Conditions for an energy difference from 2-RDM bounds: 8 electrons in 7 orbitals of the molecule CC=NC with its C1–C2–N–C4 dihedral at 130°

The molecule C₃H₇N (SMILES CC=NC, with its heavy atoms numbered from the left), turned about its C2–N bond so that the dihedral C1–C2–N–C4 is 130° (from 180°). Bond lengths in Å: C2–N 1.25; C1–H5 1.09. We keep 8 electrons in 7 localized RHF/6-31G orbitals, and freeze the other 24. Filled in the mean field: 1 = σ(C2–N), 2 = σ(C1–H5), 3 = sp(N), 4 = π(C2–N). Empty: 5 = π*(C2–N), 6 = σ*(C1–H5), 7 = σ*(C2–N).

H = Σ h_pq E_pq + ½ Σ (pq|rs)(E_pq E_rs − δ_qr E_ps), where E_pq = a_p†a_q + b_p†b_q, and a and b annihilate up and down electrons. Our bounds are for this finite model, defined by these rounded integrals, with h_pq = h_qp, (pq|rs) = (qp|rs) = (rs|pq) and all others zero. Repulsion integrals under 10 were replaced by their mean field. All energies are in millihartree.
h11 = −4425, h22 = −2599, h33 = −3546, h44 = −3365, h55 = −3060, h66 = −1726, h77 = −2929, h12 = 17, h13 = −145, h14 = −24, h15 = 17, h16 = −11, h17 = 322, h23 = 10, h24 = −20, h25 = −78, h26 = −158, h27 = 9, h34 = 27, h36 = −11, h37 = 75, h45 = 313, h46 = 49, h47 = −25, h56 = −61, h57 = −5, h67 = 32
(11|11) = 829, (11|22) = 225, (11|33) = 535, (11|44) = 563, (11|55) = 558, (11|66) = 224, (11|77) = 737, (22|22) = 672, (22|33) = 186, (22|44) = 218, (22|55) = 246, (22|66) = 628, (22|77) = 237, (33|33) = 734, (33|44) = 483, (33|55) = 462, (33|66) = 187, (33|77) = 528, (44|44) = 503, (44|55) = 500, (44|66) = 216, (44|77) = 539, (55|55) = 536, (55|66) = 243, (55|77) = 562, (66|66) = 634, (66|77) = 235, (77|77) = 714
(13|13) = 37, (14|14) = 67, (15|15) = 28, (17|17) = 163, (26|26) = 156, (34|34) = 34, (35|35) = 31, (37|37) = 32, (45|45) = 154, (47|47) = 30, (57|57) = 44
(11|16) = 11, (11|17) = −56, (11|25) = 26, (11|26) = 30, (11|27) = −11, (11|37) = −34, (11|45) = −39, (11|46) = −17, (11|47) = 13, (22|14) = 12, (22|17) = 26, (22|24) = −12, (22|25) = −45, (22|27) = 14, (22|45) = 44, (22|46) = 15, (22|56) = −11, (33|13) = 45, (33|17) = −125, (33|25) = 19, (33|26) = 23, (33|36) = 11, (33|45) = −150, (33|46) = −16, (33|56) = 10, (33|57) = 11, (44|17) = −43, (44|25) = 23, (44|26) = 26, (44|37) = −12, (44|45) = −54, (44|46) = −14, (44|47) = 10, (55|25) = 25, (55|26) = 32, (55|37) = −17, (55|46) = −12, (66|14) = 10, (66|17) = 25, (66|24) = −11, (66|25) = −41, (66|26) = −15, (66|27) = 13, (66|45) = 41, (66|46) = 16, (66|56) = −11, (77|17) = −40, (77|25) = 26, (77|26) = 33, (77|27) = −11, (77|37) = −26, (77|45) = −25, (77|46) = −15
(13|17) = −18, (13|37) = −19, (13|45) = −17, (14|17) = 10, (14|34) = 17, (14|35) = −23, (14|45) = 17, (14|57) = 47, (15|34) = −13, (15|47) = 27, (17|37) = −14, (17|45) = 119, (24|45) = 11, (26|56) = −17, (34|35) = −30, (35|45) = −11, (35|57) = −14, (37|45) = −17

Let Δ be the energy of the lowest doublet with 7 electrons less that of the lowest singlet with 8, which is an ionization energy within these orbitals. The difference of two lower bounds only estimates Δ. A rigorous window takes each lower bound against the other state's upper bound, so its width is the sum of the two gaps. Which conditions narrow it? The variational 2-RDM (two-electron reduced density matrix) lower bound, or bootstrap, is a semidefinite program. Its unknowns are the one- and two-body moments (expectation values), and it minimizes ⟨H⟩ under conditions that the true state meets. The moments that it finds, the minimizer, need not be those of any state. They can be taken real, and averaged over spin rotations. For an open shell, averaging over rotations makes the program smaller but the bound weaker. We start with the sum rules ⟨N⟩ = 8, ⟨E_pq N⟩ = 8⟨E_pq⟩ and ⟨S²⟩ = 0 for the singlet, or ⟨N⟩ = 7, ⟨E_pq N⟩ = 7⟨E_pq⟩ and ⟨S²⟩ = ¾ for the doublet, and with ⟨O†O⟩ ≥ 0 for every O that removes two electrons (the P condition), adds two (Q) or moves one (G). At each step we try further conditions, going on to larger ones, up to a limit, if none gains much. We shortlist them by their results, and from that list keep for both states the cheapest that narrows the window at least half as much as the best. Where a cost differs between the states we give the larger.

For orbital 1, say, α1 = a1†a1, β1 = b1†b1, α1′ = 1 − α1, n1 = E11, m1 = 2 − n1, q1 = n1 − 1, S1 is its spin, and z1, s1 and d1 project on zero, single and double occupation. Numbers are computed in floating point unless they are called proved. Proved bounds are rounded outwards. Unproved energies and gains can be off by 1 in their last digit, as we round them so that they add up. Working uses the printed numbers, an expectation value given without working uses the unrounded moments, and a 0 may be a small number rounded.

The upper bounds come from trial states. Their main configurations are given as the number of electrons in each orbital, with their weights rounded down.
With 8 electrons, the lowest singlet eigenvector is at −16641.662, with 2222000 94.4%, 2220200 3.2%, 2022020 0.79%, 1221101 0.77%, 0222002 0.25%, 2221100 0.13%.
With 7 electrons, the lowest doublet eigenvector is at −16243.774, with 2212000 70.3%, 2221000 18.5%, 2211100 4.7%, 1222000 1.9%, 2210200 0.92%, 2012020 0.56%.
They put Δ at 397.888.

Step 1. P, Q and G leave gaps of 2.278 and 7.276. So the difference of the two lower bounds has an error of −4.998, and the window on Δ has width 9.554.

We look at the singlet. We show a few of the moments, rounded, in units of 10⁻⁴. We mostly pick ones that differ a lot from the trial state's, or that a test below depends on.
moment | meaning | trial state | minimizer
d7 | σ*(C2–N) doubly occupied | 33 | 41
m2n5 | holes in σ(C1–H5) times electrons in π*(C2–N) | 16 | 185
m4n6 | holes in π(C2–N) times electrons in σ*(C1–H5) | 18 | 154
n5n6 | electrons in π*(C2–N) times electrons in σ*(C1–H5) | 15 | 197
S5·S7 | spin correlation of π*(C2–N) and σ*(C2–N) | −35 | −45
E54² | a pair from π(C2–N) to π*(C2–N) | −3549 | −3643
E71² | a pair from σ(C2–N) to σ*(C2–N) | −1044 | −1143
Against the trial state, the minimizer changes the terms of H that move no electrons by +4.18. Among the others, it saves most on moving a pair from σ(C2–N) to σ*(C2–N) (−1.61), then a pair from π(C2–N) to π*(C2–N) (−1.45), then two electrons from σ(C2–N) and π(C2–N) to π*(C2–N) and σ*(C2–N) (−1.43).
With K = n5 + n6 + n7 electrons excited, ⟨K(K − 1)⟩/⟨K⟩ would be 1 for double excitations alone. It is 1.03 in the trial state and 1.53 in the minimizer, whose excitations come in larger bunches.

To find the numbered tests, we scan thousands of simple inequalities at the minimizer, and pick a few that it breaks, favouring short ones with a large estimated gain.

(1) The spin of σ*(C2–N) can't pair fully with σ(C2–N) and π*(C2–N) at once. They have spin j ≤ 1, and its product with a spin ½ is at least −(j + 1)/2. So S7·(S1 + S5) ≥ −s7.
⟨s7 + S1·S7 + S5·S7⟩ = 76 + (−46) + (−45) = −15, which is impossible. The trial state gives 5.3.

We look at the doublet.
moment | meaning | trial state | minimizer
d7 | σ*(C2–N) doubly occupied | 28 | 48
m2m4 | holes in σ(C1–H5) times holes in π(C2–N) | 56 | 244
m2n5 | holes in σ(C1–H5) times electrons in π*(C2–N) | 52 | 259
E54² | a pair from π(C2–N) to π*(C2–N) | −1731 | −2007
E41E75 | electrons from σ(C2–N) to π(C2–N) and from π*(C2–N) to σ*(C2–N) | −286 | −386
Against the trial state, the minimizer changes the terms of H that move no electrons by +8.15. Among the others, it saves most on moving a pair from π(C2–N) to π*(C2–N) (−4.25), then two electrons from σ(C2–N) and π(C2–N) to π*(C2–N) and σ*(C2–N) (−3.05), then a pair from σ(C2–N) to σ*(C2–N) (−2.29).

Erdahl's T2 condition is ⟨O†O + OO†⟩ ≥ 0 for any sum O of products of a creator followed by two annihilators. The three-body terms cancel.
(2) This tests the amplitude for moving two electrons from σ(C2–N) and π*(C2–N) to π(C2–N) and σ*(C2–N) with the T2 operators u = b7†a1a7, v = b5†a4a7 and w = b7†a3a7, writing (u,v) for ⟨u†v + vu†⟩.
(u,u) = ⟨α1α7β7′ + α1′α7′β7⟩ = ⟨½ n7 − d7 + ⅔ S1·S7⟩ = ½(176) − 48 + ⅔(−55) ≈ 3.3
(v,v) = ⟨α4β5′α7 + α4′β5α7′⟩ = ⟨½ n7 + ¼ m4n5 − ¼ m4n7 − ¼ n5n7 + ⅓ S4·S5 + ⅓ S4·S7 + ⅓ S5·S7⟩ = ½(176) + ¼(1299) − ¼(153) − ¼(144) + ⅓(−272) + ⅓(13) + ⅓(−36) ≈ 240
(w,w) = ⟨α3α7β7′ + α3′α7′β7⟩ = ⟨½ n7 − d7 + ⅔ S3·S7⟩ = ½(176) − 48 + ⅔(21) = 54
(u,v) = ⟨−a4†b7†b5a1⟩ = ⟨−⅓ E41E75 − ⅙ E71E45⟩ = −⅓(−386) − ⅙(431) ≈ 57
(u,w) = ⟨a3†a1α7 − a3†a1β7⟩ = ⟨−⅙ E31n7 − ⅓ E71E37⟩ = −⅙(−5) − ⅓(−28) ≈ 10.2
(v,w) = ⟨−a3†b5†b7a4⟩ = ⟨−⅓ E34E57 − ⅙ E54E37⟩ = −⅓(28) − ⅙(−31) ≈ −4.2
For O = 5u − v − w, (O,O) = 25(3.3) + 240 + 54 − 10(57) − 10(10.2) + 2(−4.2) ≈ −304, which is impossible. The trial state gives 208. Mixing in 304/512 ≈ 59% of the trial state would repair it, so alone it can close at most that much of the gap.

(3) An odd number of electrons in σ(C1–H5), π*(C2–N) and σ*(C1–H5) leaves a net spin. With Y = m2 − n5 − n6 + 1 and T = S2 + S5 + S6, Y + 2Tz is odd, so its square is at least 1, and averaging over rotations gives 3Y² + 4T² ≥ 3.
⟨Y²⟩ = ⟨1 + 3 m2 − n5 − n6 + 2 z2 + 2 d5 + 2 d6 − 2 m2n5 − 2 m2n6 + 2 n5n6⟩ = 10000 + 3(255) − 974 − 191 + 2(87) + 2(171) + 2(85) − 2(259) − 2(350) + 2(97) = 9262
⟨T²⟩ = ⟨¾ s2 + ¾ s5 + ¾ s6 + 2 S2·S5 + 2 S2·S6 + 2 S5·S6⟩ = ¾(80) + ¾(633) + ¾(22) + 2(−40) + 2(−8) + 2(1) ≈ 457
⟨3Y² + 4T² − 3⟩ = 3(9262) + 4(457) − 30000 = −386, which is impossible. The trial state gives 133. So alone it can close at most 386/519 ≈ 74% of the gap.

T1 is like T2, but for products of three annihilators. T2′ extends T2 by letting each of its two squares add its own single annihilators, on any of the same orbitals, to O. Braces limit O to some orbitals. Three sets in braces give the orbitals for each of O's three factors. We can ask that a few orbitals have a positive reduced density matrix, with only the electron numbers and spins that the other orbitals can complete. Its higher moments are new unknowns, shared with any other condition on those orbitals.
A condition's cost is its number of Lagrange multipliers: one for an equation or inequality, and r(r + 1)/2 for each spin block with r rows, which makes 3724 for P, Q and G. Its gain is the rise in the bound when we add it and solve again.
To search for good orbitals for a type of condition, we estimate the gains of many choices for one state, solve with up to three of the most promising, and list the best for that state. Other candidates may just take the orbitals of a numbered test. In all we solve with 19 conditions, and list 11.
condition | cost | singlet's gain | doublet's gain | error | width
(2) alone | 1 | 0.072 | 0.171 | −4.899 | 9.311
(3) alone | 1 | 0.004 | 0.074 | −4.928 | 9.476
(2) with any coefficients | 6 | 0.102 | 0.180 | −4.920 | 9.272
density matrix of {3,6} | 15 | 0.000 | 0.007 | −4.991 | 9.547
(3) for every choice of orbitals | 35 | 0.036 | 0.101 | −4.933 | 9.417
density matrix of {1,5,7} | 105 | 0.278 | 0.231 | −5.045 | 9.045
(1) for every choice of orbitals | 105 | 0.149 | 0.034 | −5.113 | 9.371
T1 on {2,4,5,6} | 220 | 0.175 | 0.776 | −4.397 | 8.603
T2′ on {4,5,7}†{7}{1,4} | 231 | 0.124 | 0.248 | −4.874 | 9.182
T1 on {1,4}{5,7}{1,3,5} | 246 | 0.441 | 0.625 | −4.814 | 8.488
T1 on {1,7}{1,3,7}{1,4,5} | 259 | 0.195 | 1.296 | −3.897 | 8.063
We keep T1 on {2,4,5,6}, and the gaps become 2.103 and 6.500.

Step 2. The doublet has the larger gap.
moment | meaning | trial state | minimizer
d7 | σ*(C2–N) doubly occupied | 28 | 48
m1n7 | holes in σ(C2–N) times electrons in σ*(C2–N) | 194 | 254
m2n7 | holes in σ(C1–H5) times electrons in σ*(C2–N) | 4 | 132
S3·S4 | spin correlation of sp(N) and π(C2–N) | −207 | −275
E54² | a pair from π(C2–N) to π*(C2–N) | −1731 | −1958

The negative eigenvalues of the whole T1 matrix, over spin orbitals, add up to −1403 in those units, with most weight on products of the orbitals 345 (12%), 236 (9%), 147 (8%) and 157 (7%). Those of T2 add up to −5294, led by 5†45 (4%), 5†35 (3%), 4†17 (3%) and 5†17 (3%).

(4) This tests the amplitude for moving two electrons from σ(C2–N) and π*(C2–N) to π(C2–N) and σ*(C2–N) with the T2 operators u = b7†a1a7 and v = b5†a4a7.
(u,u) = ⟨α1α7β7′ + α1′α7′β7⟩ = ⟨½ n7 − d7 + ⅔ S1·S7⟩ = ½(178) − 48 + ⅔(−56) ≈ 3.7
(v,v) = ⟨α4β5′α7 + α4′β5α7′⟩ = ⟨½ n7 + ¼ m4n5 − ¼ m4n7 − ¼ n5n7 + ⅓ S4·S5 + ⅓ S4·S7 + ⅓ S5·S7⟩ = ½(178) + ¼(1264) − ¼(158) − ¼(146) + ⅓(−264) + ⅓(14) + ⅓(−35) = 234
(u,v) = ⟨−a4†b7†b5a1⟩ = ⟨−⅓ E41E75 − ⅙ E71E45⟩ = −⅓(−380) − ⅙(424) = 56
For O = 5u − v, (O,O) = 25(3.7) + 234 − 10(56) = −233.5, which is impossible. The trial state gives 186. So alone it can close at most 233.5/419.5 ≈ 56% of the gap.

(5) An odd number of electrons in σ(C2–N), π(C2–N) and σ*(C2–N) leaves a net spin. With Y = m1 + m4 − n7 − 1 and T = S1 + S4 + S7, Y + 2Tz is odd, so 3Y² + 4T² ≥ 3.
⟨Y²⟩ = ⟨1 − m1 − m4 + 3 n7 + 2 z1 + 2 z4 + 2 d7 + 2 m1m4 − 2 m1n7 − 2 m4n7⟩ = 10000 − 372 − 2792 + 3(178) + 2(41) + 2(204) + 2(48) + 2(133) − 2(254) − 2(158) = 7398
⟨T²⟩ = ⟨¾ s1 + ¾ s4 + ¾ s7 + 2 S1·S4 + 2 S1·S7 + 2 S4·S7⟩ = ¾(290) + ¾(2383) + ¾(83) + 2(−37) + 2(−56) + 2(14) = 1909
⟨3Y² + 4T² − 3⟩ = 3(7398) + 4(1909) − 30000 = −170, which is impossible. The trial state gives 152.

We solve with 34 conditions, and list 11. From a long list like this one we also drop some at random, but never the best of all for that state.
condition | cost | singlet's gain | doublet's gain | error | width
(4) alone | 1 | 0.004 | 0.116 | −4.285 | 8.483
T2 on {3,6} | 39 | 0.000 | 0.004 | −4.393 | 8.599
density matrix of {1,4,7} | 105 | 0.128 | 0.241 | −4.284 | 8.234
T1 on {1,3,4,7} | 220 | 0.167 | 0.442 | −4.122 | 7.994
T2′ on {1,4,7}†{7}{1,5} | 231 | 0.135 | 0.030 | −4.502 | 8.438
T2′ on {5,7}†{7}{1,4,5} | 231 | 0.087 | 0.261 | −4.223 | 8.255
T2 on {1,3,4,5,7}†{7}{1,3,4} | 585 | 0.335 | 0.794 | −3.938 | 7.474
T2′ on {1,3,7} | 606 | 0.142 | 0.145 | −4.394 | 8.316
T1 on {1,3,4,5,7} | 875 | 1.102 | 2.597 | −2.902 | 4.904
density matrix of {1,3,5,7} | 943 | 0.769 | 2.119 | −3.047 | 5.715
T2′ on {1,5,7}†{1,3,4}{1,4,7} | 1549 | 0.384 | 1.250 | −3.531 | 6.969
We keep T1 on {1,3,4,5,7}, and the gaps become 1.001 and 3.903.

Step 3. The doublet has the larger gap.
moment | meaning | trial state | minimizer
d6 | σ*(C1–H5) doubly occupied | 79 | 84
m2n5 | holes in σ(C1–H5) times electrons in π*(C2–N) | 52 | 199
S2·S3 | spin correlation of σ(C1–H5) and sp(N) | −4 | 37
S3·S6 | spin correlation of sp(N) and σ*(C1–H5) | 1 | 23
E54² | a pair from π(C2–N) to π*(C2–N) | −1731 | −1825

(6) The spin of sp(N) can couple to σ*(C1–H5) only while that holds one electron, and S3·S6 is −¾ in a singlet and ¼ in a triplet. So S3·S6 ≤ ¼ s6.
⟨¼ s6 − S3·S6⟩ = ¼(25) − 23 = −16.75, which is impossible. The trial state gives 3.9. So alone it can close at most 16.75/20.65 ≈ 81% of the gap.

(7) This tests the amplitude for moving an electron from σ(C1–H5) to π(C2–N) with the T1 operators u = a2b3a6, v = b2a3a6 and w = b3a4a6.
(u,u) = ⟨α2β3α6 + α2′β3′α6′⟩ = ⟨¼ m2 + ¼ n6 − ¼ m2q3 − ¼ m2n6 + ¼ q3n6 − ⅓ S2·S3 + ⅓ S2·S6 − ⅓ S3·S6⟩ = −8, which is already impossible
(v,v) = ⟨β2α3α6 + β2′α3′α6′⟩ = ⟨¼ m2 + ¼ n6 − ¼ m2q3 − ¼ m2n6 + ¼ q3n6 − ⅓ S2·S3 − ⅓ S2·S6 + ⅓ S3·S6⟩ = 13
(w,w) = ⟨β3α4α6 + β3′α4′α6′⟩ = ⟨¼ m4 + ¼ n6 − ¼ q3m4 + ¼ q3n6 − ¼ m4n6 − ⅓ S3·S4 − ⅓ S3·S6 + ⅓ S4·S6⟩ = 277
(u,v) = ⟨−a2†b3†b2a3⟩ = ⟨⅔ S2·S3⟩ = 24
(u,w) = ⟨a4†a2 − a4†a2β3 − a4†a2α6⟩ = ⟨⅙ E42 − ⅓ E42q3 − ⅙ E42n6 − ⅙ E32E43 + ⅙ E62E46⟩ = 48
(v,w) = ⟨a4†b3†b2a3⟩ = ⟨⅙ E42 + ⅙ E42q3 + ⅓ E32E43⟩ = −25
For O = 4u − 2v − w, (O,O) = 16(−8) + 4(13) + 277 − 16(24) − 8(48) + 4(−25) = −667, which is impossible. The trial state gives 212. So alone it can close at most 667/879 ≈ 76% of the gap.

Doublet or quartet limits O to that spin.
We solve with 22 conditions, and list 10.
condition | cost | singlet's gain | doublet's gain | error | width
(6) alone | 1 | 0.000 | 0.035 | −2.867 | 4.869
(7) alone | 1 | 0.000 | 0.119 | −2.783 | 4.785
T2 on {2,3,6} | 423 | 0.004 | 0.138 | −2.768 | 4.762
T1 on {2,3,4,5,6} | 875 | 0.010 | 0.973 | −1.939 | 3.921
density matrix of {2,3,4,6} | 943 | 0.048 | 0.805 | −2.145 | 4.051
T2′ on {2,3,4,6}†{3,6}{2,3,4} | 1588 | 0.001 | 0.452 | −2.451 | 4.451
quartet T2 on {1,2,3,4,5,6,7}†{2,4,5,6}{3,4,5,6} | 2485 | 0.086 | 0.525 | −2.463 | 4.293
T1 on {1,2,3,4,5,6} | 2695 | 0.035 | 1.207 | −1.730 | 3.662
T2′ on {2,3,4,6} | 2928 | 0.026 | 0.552 | −2.376 | 4.326
T2′ on {2,3,4,5,6}†{2,3,6}{3,4,6} | 3705 | 0.049 | 0.695 | −2.256 | 4.160
We keep T1 on {2,3,4,5,6}, and the gaps become 0.991 and 2.930.

Step 4. The doublet has the larger gap.
moment | meaning | trial state | minimizer
m2m4 | holes in σ(C1–H5) times holes in π(C2–N) | 56 | 179
m2n5 | holes in σ(C1–H5) times electrons in π*(C2–N) | 52 | 175
m2n7 | holes in σ(C1–H5) times electrons in σ*(C2–N) | 4 | 107
E71² | a pair from σ(C2–N) to σ*(C2–N) | −980 | −1037
E51E74 | electrons from σ(C2–N) to π*(C2–N) and from π(C2–N) to σ*(C2–N) | 101 | 13

We solve with 13 conditions, and list 7.
condition | cost | singlet's gain | doublet's gain | error | width
density matrices of {2,4,6}, {2,6,7}, {3,4,6} and {4,5,6} | 420 | 0.045 | 0.056 | −1.928 | 3.820
T2 on {2,4,6} | 423 | 0.004 | 0.013 | −1.930 | 3.904
T1 on {1,2,4,5,7} | 875 | 0.020 | 0.044 | −1.915 | 3.857
density matrix of {1,3,4,7} | 943 | 0.155 | 0.683 | −1.411 | 3.083
T2′ on {1,3,4,5,7}†{1,4,5}{4,5,7} | 3705 | 0.177 | 0.348 | −1.768 | 3.396
all of T1 | 6958 | 0.291 | 1.220 | −1.010 | 2.410
T2′ on {1,3,4,5,7}†{1,3,5,7}{1,4,5,7} | 9150 | 0.466 | 1.352 | −1.053 | 2.103
We keep all of T1, and the gaps become 0.700 and 1.710.

Step 5. The doublet has the larger gap.
moment | meaning | trial state | minimizer
m2m4 | holes in σ(C1–H5) times holes in π(C2–N) | 56 | 162
m2n5 | holes in σ(C1–H5) times electrons in π*(C2–N) | 52 | 175
n5n6 | electrons in π*(C2–N) times electrons in σ*(C1–H5) | 15 | 94
E54² | a pair from π(C2–N) to π*(C2–N) | −1731 | −1795
E71² | a pair from σ(C2–N) to σ*(C2–N) | −980 | −1039

We solve with 5 conditions, and list 3.
condition | cost | singlet's gain | doublet's gain | error | width
density matrices of {1,3,4,7} and {1,4,5,7} | 1886 | 0.236 | 0.562 | −0.684 | 1.612
T1 on {1,2,3,4,5,6} | 2695 | 0.000 | 0.000 | −1.010 | 2.410
T2 on {1,3,4,5,7} | 9150 | 0.274 | 0.344 | −0.940 | 1.792
We keep the density matrices of {1,3,4,7} and {1,4,5,7}, and the gaps become 0.464 and 1.148.

In one more step we find no promising test that differs much from the earlier ones. We solve with 3 conditions, but the one that we would keep narrows the window by only 11%. We stop without it.

For comparison, P, Q and G would leave 0.700 and 1.710 with all of T1 at a cost of 6958, or 0.024 and 0.185 with all of T2′ at a cost of 74781.

For the member of the multiplet with Sz = S, which S₊ annihilates, instead of the average over rotations, P, Q and G alone would cost 10675 and leave an energy gap of 3.082 for the doublet.

For the conditions that we kept, the Lagrange multipliers write H as a constant plus terms with nonnegative expectation values (a sum-of-squares certificate, too long to print). Rounding them and the trial states, checking in exact arithmetic and rounding the result outwards proves −16642.127 ≤ E(singlet) ≤ −16641.661 and −16244.923 ≤ E(doublet) ≤ −16243.773.
So 396.738 ≤ Δ ≤ 398.354.